At which order in the interaction does each density-matrix bound fail? ClOO⁺, (6e, 6o)

The model geometry is Cs, with these bond lengths in Å: O1–O2 1.15; Cl–O2 1.78. Angle: Cl–O2–O1 120°. H is the Coulomb Hamiltonian of 6 electrons in the 6 active orbitals of a ¹A′ CASSCF/cc-pVDZ solution, with 13 inner orbitals (11 a′, 2 a″) kept full. The orbitals listed are the canonical Hartree–Fock orbitals of this H. This finite model is defined by its integrals in double precision, and its lower bounds say nothing about the continuum.

Orbitals (Cs labels; main atomic weights):
1 (a′): σ(O1–O2); O1 2p 48%, O2 2p 47%
2 (a′): σ(Cl–O2); O2 2p 62%, Cl 3p 30%
3 (a″): π(O1–O2); O2 2p 58%, O1 2p 40%
4 (a″): π*(O1–O2); O1 2p 58%, O2 2p 37%
5 (a′): σ*(Cl–O2); Cl 3p 59%, O2 2p 19%, non-valence 11%
6 (a′): σ*(O1–O2); O1 2p 37%, O2 2p 34%

The determinant Φ with occupations |222000⟩ lies at −608.5965 hartree. E is H's lowest singlet eigenvalue, in millihartree (mEh) from there, and −E will be called the correlation energy. Now let F be Φ's Fock operator and H(λ) = F + λ(H − F), with integrals again in double precision. E(λ) is its lowest singlet eigenvalue minus ⟨Φ|H(λ)|Φ⟩. How do the lower bounds on E(λ)/λ² depend on λ?

Energy bounds are rounded outwards (lower ones down, upper ones up). The gaps and percentages that follow come from the printed numbers.

⟨H⟩ is linear in the one- and two-electron density matrices (the moments), so its minimum under conditions that every state obeys is a lower bound, here certified in interval arithmetic. The minimizing moments are called the optimum. With annihilators a, occupations n = a†a and their total N, ⟨B†B⟩ ≥ 0 for any linear combination B of monomials aa (D), a†a† (Q) or a†a (G). For aaa (T1) or a†aa (T2), the three-electron terms cancel in ⟨B†B + BB†⟩ ≥ 0. The moments are spin-invariant, and obey the sum rules ⟨X(N − 6)⟩ = ⟨XS_z⟩ = 0 for X = 1 or a†a.

The orbital energies are −1407, −1064, −1064, −229, −77, 424 mEh. As λ → 0, E/λ² tends to the MP2 energy. In it, moving electrons i,j → a,b gives −c(x² + y² − xy)/Δ, with the repulsion integrals x = (i,a|j,b) and y = (i,b|j,a), the rise Δ in orbital energies, and c = 1, 2 or 4 orderings of the indices. The largest terms are:
1,3 → 4,6: (1,4|3,6) = 22 and (1,6|3,4) = 186, so −4×(22² + 186² − 22×186)/2666 = −46.5
3,3 → 4,4: (3,4|3,4) = 232, so −232²/1670 = −32.2
2,2 → 5,5: (2,5|2,5) = 198, so −198²/1974 = −19.9
1,1 → 6,6: (1,6|1,6) = 233, so −233²/3662 = −14.8
2,3 → 4,5: (2,4|3,5) = −13 and (2,5|3,4) = −83, so −4×(13² + 83² − 13×83)/1822 = −13.1
1,2 → 5,6: (1,5|2,6) = −9 and (1,6|2,5) = −86, so −4×(9² + 86² − 9×86)/2818 = −9.5
2,3 → 4,6: (2,4|3,6) = −1 and (2,6|3,4) = −37, so −4×(1² + 37² − 1×37)/2323 = −2.3
From unrounded integrals, all terms add up to −144.35 (uncertified).

Bounds on E/λ², from above by the numerically exact full-CI state Ψ, with each gap as a share of that correlation energy. Pauli caps each spin orbital at one electron, and – was not solved.
λ | weight of Φ | upper | D+Pauli | DQ | DG | DQG | DQG+T1 | DQG+T1+T2
1/32 | 0.99994 | −144.5107 | −15360 (10529%) | −616 (326%) | −149.94 (3.8%) | −146.71 (1.5%) | −144.7013 (0.13%) | –
1/16 | 0.99975 | −144.684 | −8128 (5518%) | −621 (329%) | −150.19 (3.8%) | −146.95 (1.6%) | −144.888 (0.14%) | –
1/8 | 0.9990 | −145.0694 | −4526 (3020%) | −632 (336%) | −150.76 (3.9%) | −147.50 (1.7%) | −145.323 (0.17%) | −145.0728 (0.0023%)
1/4 | 0.9958 | −146.0104 | −2748 (1782%) | −655 (349%) | −152.20 (4.2%) | −148.90 (2.0%) | −146.454 (0.30%) | −146.0307 (0.014%)
1/2 | 0.9823 | −148.7321 | −1896 (1175%) | −703 (373%) | −156.39 (5.1%) | −153.02 (2.9%) | −149.898 (0.78%) | −148.8581 (0.085%)
1 | 0.911 | −159.561 | −1491 (834%) | −798 (400%) | −172.05 (7.8%) | −168.58 (5.7%) | −163.28 (2.3%) | −160.305 (0.47%)
2 | 0.220 | −246.647 | −1234 (400%) | −1016 (312%) | −257.03 (4.2%) | −255.46 (3.6%) | −248.585 (0.79%) | −247.026 (0.15%)
−1/2 | 0.9843 | −143.0443 | −2599 (1717%) | −536 (275%) | −148.77 (4.0%) | −145.95 (2.0%) | −144.358 (0.92%) | −143.1102 (0.046%)
−1 | 0.937 | −143.163 | −1838 (1184%) | −479 (235%) | −151.91 (6.1%) | −149.44 (4.4%) | −148.00 (3.4%) | −143.595 (0.30%)
seconds at λ = 1 | – | – | 0.03 | 0.04 | 0.06 | 0.08 | 0.1 | 0.6

If a gap in E goes as λᵖ, then doubling λ multiplies the gap in E/λ² by 2ᵖ⁻².
conditions | λ | p
D+Pauli | 1/32 to 1/16 | 2 + log₂(7983.316/15215.4893) = 1.1
DQ | 1/32 to 1/16 | 2 + log₂(476.316/471.4893) = 2.0
DG | 1/32 to 1/16 | 2 + log₂(5.506/5.4293) = 2.0
DQG | 1/32 to 1/16 | 2 + log₂(2.266/2.1993) = 2.0
DQG+T1 | 1/32 to 1/16 | 2 + log₂(0.204/0.1906) = 2.1
DQG+T1+T2 | 1/8 to 1/4 | 2 + log₂(0.0203/0.0034) = 4.6
To judge by these couplings: D+Pauli fails already at first order; DQ, DG, DQG and DQG+T1 get the second-order (MP2) term wrong; DQG+T1+T2 has an error that falls much faster than λ².

An eigenvalue is the least value of a condition's mean square over B with coefficients of norm 1. These are uncertified, like the moments below (– if above −10⁻⁵).
λ | 1/8 | 1/4 | 1/2 | 1 | 2 | −1/2 | −1
G at the DQ optimum | −0.031 | −0.12 | −0.44 | −1.2 | −2.0 | −0.27 | −0.61
T1 at the DQG optimum | −0.00009 | −0.00039 | −0.0019 | −0.0068 | −0.053 | −0.00071 | −0.0017
T2 at the DQG optimum | −0.00011 | −0.00052 | −0.0026 | −0.010 | −0.080 | −0.0012 | −0.0032

At λ = 1/4, the DQ optimum violates G, for example on orbital 2 [σ(Cl–O2)]. For B = a†₂↑a₂↓, B†B = (1−n₂↑)n₂↓ = n₂↓ − n₂↑n₂↓ has the rounded mean 0.000 in Ψ, but −0.003 in that optimum.

At λ = 1/4, the DQG optimum violates T1, for example on orbitals 2 [σ(Cl–O2)], 3 [π(O1–O2)], 4 [π*(O1–O2)] and 5 [σ*(Cl–O2)]. Take B₁ = a₅↑a₄↑a₂↓ and B₂ = a₄↓a₄↑a₃↑ (braces are anticommutators).
rounded mean of | Ψ | DQG
{B₁†, B₁} = n₂↓n₄↑n₅↑ + (1−n₂↓)(1−n₄↑)(1−n₅↑) = 1 − n₂↓ − n₄↑ − n₅↑ + n₂↓n₄↑ + n₂↓n₅↑ + n₄↑n₅↑ | 0.00028 | 0.00026
{B₂†, B₂} = n₃↑n₄↑n₄↓ + (1−n₃↑)(1−n₄↑)(1−n₄↓) | 0.00003 | 0.00001
{B₁†, B₂} = [n₄↑ + (1−n₄↑)]a†₂↓a†₅↑a₄↓a₃↑ = a†₂↓a†₅↑a₄↓a₃↑ | −0.00004 | −0.00025
In the last column the cross term's size exceeds the Cauchy–Schwarz limit √(0.00026×0.00001) = 0.00005. For B = B₁ + B₂, ⟨B†B + BB†⟩ = 0.00026 + 0.00001 − 2×0.00025 = −0.00023, against 0.00023 in Ψ.

At λ = 1/4, the DQG optimum violates T2, for example on orbitals 2 [σ(Cl–O2)], 3 [π(O1–O2)], 4 [π*(O1–O2)] and 5 [σ*(Cl–O2)]. Take B₁ = a†₂↓a₃↑a₂↑ and B₂ = a†₄↓a₅↑a₂↑.
rounded mean of | Ψ | DQG
{B₁†, B₁} = n₂↑(1−n₂↓)n₃↑ + (1−n₂↑)n₂↓(1−n₃↑) = n₂↓ − n₂↑n₂↓ + n₂↑n₃↑ − n₂↓n₃↑ | 0.00029 | 0.00026
{B₂†, B₂} = n₂↑(1−n₄↓)n₅↑ + (1−n₂↑)n₄↓(1−n₅↑) | 0.00006 | −0.00001
{B₁†, B₂} = [n₂↑ + (1−n₂↑)]a†₃↑a†₄↓a₅↑a₂↓ = a†₃↑a†₄↓a₅↑a₂↓ | −0.00004 | −0.00025
The last column's −0.00001 for B₂ is already impossible, and the cross term makes it worse. For B = B₁ + B₂, ⟨B†B + BB†⟩ = 0.00026 − 0.00001 − 2×0.00025 = −0.00025, against 0.00027 in Ψ.

At λ = 2, the DQ optimum violates G, for example on orbitals 1 [σ(O1–O2)], 2 [σ(Cl–O2)], 5 [σ*(Cl–O2)] and 6 [σ*(O1–O2)]. Take B₁ = a†₂↑a₁↓ and B₂ = a†₅↑a₆↓.
rounded mean of | Ψ | DQ
B₁†B₁ = n₁↓(1−n₂↑) = n₁↓ − n₁↓n₂↑ | 0.250 | 0.062
B₂†B₂ = (1−n₅↑)n₆↓ = n₆↓ − n₅↑n₆↓ | 0.090 | −0.070
B₁†B₂ = a†₁↓a₂↑a†₅↑a₆↓ = a†₁↓a†₅↑a₆↓a₂↑ | −0.048 | −0.442
The last column's −0.070 for B₂ is already impossible, and the cross term makes it worse. For B = B₁ + B₂, ⟨B†B⟩ = 0.062 − 0.070 − 2×0.442 = −0.892, against 0.244 in Ψ.

At λ = −1, the DG optimum violates Q, for example on orbitals 2 [σ(Cl–O2)], 3 [π(O1–O2)], 4 [π*(O1–O2)] and 5 [σ*(Cl–O2)]. Take B₁ = a†₅↑a†₅↓, B₂ = a†₄↑a†₄↓, B₃ = a†₃↑a†₃↓ and B₄ = a†₂↑a†₂↓.
rounded mean of | Ψ | DG
B₁†B₁ = (1−n₅↑)(1−n₅↓) = 1 − n₅↑ − n₅↓ + n₅↑n₅↓ | 0.974 | 0.973
B₂†B₂ = (1−n₄↑)(1−n₄↓) = 1 − n₄↑ − n₄↓ + n₄↑n₄↓ | 0.954 | 0.952
B₃†B₃ = (1−n₃↑)(1−n₃↓) = 1 − n₃↑ − n₃↓ + n₃↑n₃↓ | 0.014 | 0.016
B₄†B₄ = (1−n₂↑)(1−n₂↓) = 1 − n₂↑ − n₂↓ + n₂↑n₂↓ | 0.007 | 0.007
B₁†B₂ = a₅↓a₅↑a†₄↑a†₄↓ = a†₄↑a†₄↓a₅↓a₅↑ | 0.001 | 0.006
B₁†B₃ = a₅↓a₅↑a†₃↑a†₃↓ = a†₃↑a†₃↓a₅↓a₅↑ | 0.005 | 0.024
B₁†B₄ = a₅↓a₅↑a†₂↑a†₂↓ = a†₂↑a†₂↓a₅↓a₅↑ | 0.083 | 0.091
B₂†B₃ = a₄↓a₄↑a†₃↑a†₃↓ = a†₃↑a†₃↓a₄↓a₄↑ | 0.115 | 0.126
B₂†B₄ = a₄↓a₄↑a†₂↑a†₂↓ = a†₂↑a†₂↓a₄↓a₄↑ | 0.008 | 0.028
B₃†B₄ = a₃↓a₃↑a†₂↑a†₂↓ = a†₂↑a†₂↓a₃↓a₃↑ | 0.001 | 0.001
For B = B₁ + B₂ − 6B₃ − 6B₄, the last column gives ⟨B†B⟩ = 0.973 + 0.952 + 36×0.016 + 36×0.007 + 2×0.006 − 12×0.024 − 12×0.091 − 12×0.126 − 12×0.028 + 72×0.001 = −0.391, against 0.226 in Ψ.

The DQ gap is 51 times the DG gap with repulsion (λ = 1), and 38 times it with attraction (λ = −1).